Is there a gap in a four-state chain with the moves 11 ↔ 20, 12 ↔ 21 and 13 ↔ 31?

Each site of an infinite chain has the states |0⟩, |1⟩, |2⟩, |3⟩, and H = Σhᵢ, where hᵢ acts on 2 consecutive sites as P₁ + P₂ + P₃ + P₄, with orthogonal projectors on
P₁: 2|11⟩ − |20⟩
P₂: |12⟩ − 2|21⟩
P₃: |13⟩ − 2|31⟩
P₄: |01⟩
Bound Δ, the infimum of the positive spectrum over all finite defects and domain walls between zero-energy states.

All bounds are rounded outwards (lower ones down, upper ones up). The percentage width comes from the printed bounds, as does the percentage after “at least”, which is rounded down.

The moves conserve the counts N(1) + 2N(2) and N(3). Up to period 3, the repeating patterns on which no term acts are 0, 2, 3, 03, 23, 003, 023, 033, 223 and 233.

Upper bounds. H maps a finite defect in such patterns only to other shapes and positions of it, and any positive level among these is at least Δ. A search of hundreds of defects for low levels gave these examples:
- …000 2 000… and …000 11 000… form a closed class, which stays in place. On it 5H = [[1,−2], [−2,9]]. Here the lowest level is (5 − 2√5)/5 ≤ 0.1056.
- …000 32 000…, …000 311 000…, …000 131 000…, …000 113 000… and …000 203 000… form a closed class, which stays in place. On it 5H = [[1,−2,0,0,0], [−2,8,−2,0,0], [0,−2,10,−2,0], [0,0,−2,10,−2], [0,0,0,−2,1]]. Here the lowest level is at most 0.08676.
- …000 22232 000… belongs to a closed class of 20 shapes, which stays in place. Here the lowest level is at most 0.07875.
- …222 023023… reaches more than 1000 shapes. Keeping 3, 10, 40, 200, 1000 of them, always adding the narrowest neighbour (widths up to 3, 3, 7, 18, 43), and minimizing ⟨H²⟩/⟨H⟩, which ignores zero modes, gives Δ ≤ 0.197, 0.108, 0.0779, 0.0768, 0.0766.

On 3 sites, h₁+h₂ splits the strings on which it acts into connected classes:
001 (and 3 more with this spectrum): 1
011 020: [[9,−2], [−2,1]]/5, characteristic polynomial 5x² − 10x + 1, eigenvalues (5 − 2√5)/5, (5 + 2√5)/5
012 021 (and 1 more with this spectrum): [[6,−2], [−2,4]]/5, characteristic polynomial 5x² − 10x + 4, eigenvalues (5 − √5)/5, (5 + √5)/5
110 200 (and 1 more with this spectrum): [[4,−2], [−2,1]]/5, eigenvalues 0, 1
111 120 201 210: [[8,−2,−2,0], [−2,2,0,−2], [−2,0,6,0], [0,−2,0,4]]/5, characteristic polynomial 125x⁴ − 500x³ + 640x² − 280x + 16, eigenvalues 0.0668, 0.904, 1.10, 1.93
112 121 202 211 220 (and 1 more with this spectrum): [[5,−2,−2,0,0], [−2,5,0,−2,0], [−2,0,1,0,0], [0,−2,0,8,−2], [0,0,0,−2,1]]/5, characteristic polynomial x(625x⁴ − 2500x³ + 3150x² − 1300x + 89), eigenvalues 0, 0.0847, 0.650, 1.35, 1.92
122 212 221 (and 3 more with this spectrum): [[1,−2,0], [−2,5,−2], [0,−2,4]]/5, eigenvalues 0, 3/5, 7/5

Lower bounds. Let εₘ be the least nonzero level of m consecutive terms with open ends. Terms more than 1 apart commute, so their products are ≥ 0, and ‖h‖ ≤ 1. Squaring the block and adding its translates, as Knabe did, then gives Δ ≥ (mεₘ − 1)/(m − 1), which no length below makes positive. More flexibly, a semidefinite program makes Σᵢⱼhᵢhⱼ/(m − |i − j|) − γΣhᵢ/m + Y⊗1 − 1⊗Y ≥ 0 on the block, where Y acts on the excited states of m − 1 terms, within each class of strings that they connect. Over all translates Y cancels and only distant products are missing, so H² ≥ γH and Δ ≥ γ.
m | largest matrix | εₘ ≥ | in the class of | unknowns in Y | γ | seconds
2 | 5 | 0.0668 | 111 | 4 | fails (≈ −0.84) | 0.02
3 | 12 | 0.0668 | 1110 | 57 | fails (≈ −0.015) | 0.05
4 | 30 | 0.0668 | 11100 | 541 | 0.0523 | 0.7
5 | 76 | 0.0667 | 111222 | 4609 | 0.0687 | 15
6 | 196 | 0.0667 | 1112222 | – | not run | 0.5

What mattered at m = 4. Each version of that inequality is limited by a worst block state (uncertified), whose products at distance 0, 1, … add up to about the best γ, in units of its energy. With Y = 0 it has 50, 50, ≈0, ≈0% of its energy on successive terms (averaged over degenerate states), whereas Y forces equal shares.
version | % of its energy in the leading parts of h | products by distance | γ
Y = 0 | P₁: 87, P₄: 11, P₂: 2 | 1.000, −1.244, ≈0, ≈0 | none
no products beyond distance 1 | P₂: 34, P₃: 33, P₁: 33 | 1.000, −1.169 | none
full | P₁: 35, P₂: 33, P₃: 32, the rest: <1 | 1.0000, −0.9704, 0.0219, 0.0009 | 0.0523

So 0.0687 ≤ Δ ≤ 0.0766, a width of 10% of the upper bound. The level ε₆ ≤ 0.0668, with 39, 49, 9, 2, 1, <1% of its energy on successive terms (averaged over its degenerate states), lies at least 2.7% below Δ: the ends put it inside the bulk gap.